Bounds from concavity in the ionic t–V model on the chain at n = 1/2

Spinless fermions move on an infinite one-dimensional lattice with sites A and B in each cell. Each cell's bonds, with the far end's cell offset in brackets, are A–B, B–A(1). Each site has two bonds.

  H = Σ_bonds [−t T_ij + V q_i q_j] + Σ_sites ε q_i,

with T_ij = c†_i c_j + h.c. and q_i = n_i − ½. Here t = 1 and V = 2; ε = 0.25 on A; ε = −0.25 on B. There are n = 1/2 fermions per site, or 1 per cell, and e is the ground-state energy per site. Let x = 0.25 be the size of ε. What do energy bounds at other values of x prove about w = ⟨∂H/∂x⟩ per site, in any ground state at x = 0.25?

Bounds on e and w are rounded outwards (lower ones down, upper ones up). Gaps come from the printed numbers.

Here w = 0.5⟨q_i on A⟩ − 0.5⟨q_i on B⟩, averaged over equivalent terms. The ground state at x = 0.25 is a trial state at any other x, so e(x) ≤ e(0.25) + (x − 0.25)w. A lower bound at a larger x therefore limits w from below, and one at a smaller x from above.

Lower bounds come from Anderson's argument. In a symmetry-averaged state equivalent terms have equal means, so one cell of H − μ Σ q_i has the same mean as any cluster operator h with the same total coefficient for each type of term. That mean is at least the lowest level of h over all particle numbers. The coefficients are optimized on the sites A0 B0 A1 B1 A2 B2, and then on A0 B0 A1 B1 A2 B2 A3 B3 A4 B4 A5 B5 A6, there with T_ij and q_i q_j allowed on further pairs, in 4 s a point. Sites are named by position, so B1 is site B of cell 1. Upper bounds are from matrix-product states of bond dimension up to 45. The gap between the two is given relative to the energy that the upper bound gains over uncorrelated sites, filled at random so as to minimize just the on-site terms.

At x = 0.25, with sites numbered from 1 as listed, the coefficients on six sites, at μ = −0.05, round to
  h = −0.09 T_12 − 0.44 T_23 − 0.67 T_34 − 0.58 T_45 − 0.22 T_56 + 0.25 q_1 q_2 + 0.84 q_2 q_3 + 1.33 q_3 q_4 + 1.08 q_4 q_5 + 0.5 q_5 q_6 − 0.11 q_1 + 0.26 q_3 + 0.15 q_5 − 0.02 q_2 − 0.27 q_4 + 0.09 q_6.
With 0, 1, 2, … fermions the lowest levels are about 0.95, −1.15, −1.80, −1.930, −1.919, −0.99, 1.05. The proved minimum gives e ≥ −1.9303/2 ≥ −0.9652. A separate certificate, not shown, has less rounded coefficients, and its own minimum over all particle numbers gives −0.9651.

At x = 0.5, the coefficients on six sites, at μ = −0.09, round to
  h = −0.09 T_12 − 0.48 T_23 − 0.67 T_34 − 0.57 T_45 − 0.19 T_56 + 0.37 q_1 q_2 + 0.82 q_2 q_3 + 1.31 q_3 q_4 + 0.96 q_4 q_5 + 0.54 q_5 q_6 − 0.17 q_1 + 0.51 q_3 + 0.25 q_5 − 0.07 q_2 − 0.51 q_4 + 0.17 q_6.
The levels are about 0.91, −1.24, −1.98, −2.073, −2.071, −1.01, 1.09. The proved minimum gives e ≥ −2.0726/2 = −1.0363.

The table's other lower bounds, including all those on 13 sites, come from separate certificates that are not shown. Unless stated otherwise, what follows uses the better lower bound in each row.
x | lower bound, 6 sites | lower bound, 13 sites | upper bound | uncorrelated sites | gap
0 | −0.9343 | −0.8948 | – | – | –
0.0625 | −0.9364 | −0.9000 | – | – | –
0.125 | −0.9426 | −0.9123 | −0.9108 | −0.5625 | 0.43%
0.1875 | −0.9523 | −0.9281 | – | – | –
0.25 | −0.9651 | −0.9460 | −0.9456 | −0.6250 | 0.12%
0.375 | −0.9975 | −0.9855 | – | – | –
0.5 | −1.0363 | −1.0285 | −1.0283 | −0.7500 | 0.072%
0.75 | −1.1252 | −1.1215 | – | – | –
1 | −1.2231 | −1.2212 | – | – | –

The chords from x = 0.25 are:
  to 0: w ≤ (−0.9456 + 0.8948)/0.25 ≤ −0.203
  to 0.0625: w ≤ (−0.9456 + 0.9000)/0.1875 ≤ −0.243
  to 0.125: w ≤ (−0.9456 + 0.9123)/0.125 ≤ −0.266
  to 0.1875: w ≤ (−0.9456 + 0.9281)/0.0625 ≤ −0.280
  to 0.375: w ≥ (−0.9855 + 0.9456)/0.125 ≥ −0.320
  to 0.5: w ≥ (−1.0285 + 0.9456)/0.25 ≥ −0.332
  to 0.75: w ≥ (−1.1215 + 0.9456)/0.5 ≥ −0.352
  to 1: w ≥ (−1.2212 + 0.9456)/0.75 ≥ −0.368
So −0.320 ≤ w ≤ −0.280, from x = 0.375 and 0.1875. The trial state has −0.301 (uncertified). With six sites the range is −0.360 to −0.049.

At x = 0.125 the best chords go to 0.1875 and 0.0625: w ≥ (−0.9281 + 0.9108)/0.0625 ≥ −0.277 and w ≤ (−0.9108 + 0.9000)/0.0625 ≤ −0.172, against −0.251 in the trial state.
At x = 0.5 the best chords go to 0.75 and 0.375: w ≥ (−1.1215 + 1.0283)/0.25 ≥ −0.373 and w ≤ (−1.0283 + 0.9855)/0.125 ≤ −0.342, against −0.355 in the trial state.
Thus w falls by at least 0.065 from x = 0.125 to 0.5. Concavity also fills in the table: e(0.3125) is at least the average of −0.9460 and −0.9855, so at least −0.9658, and at most −0.9456 + 0.0625 × (−0.280) ≤ −0.9631.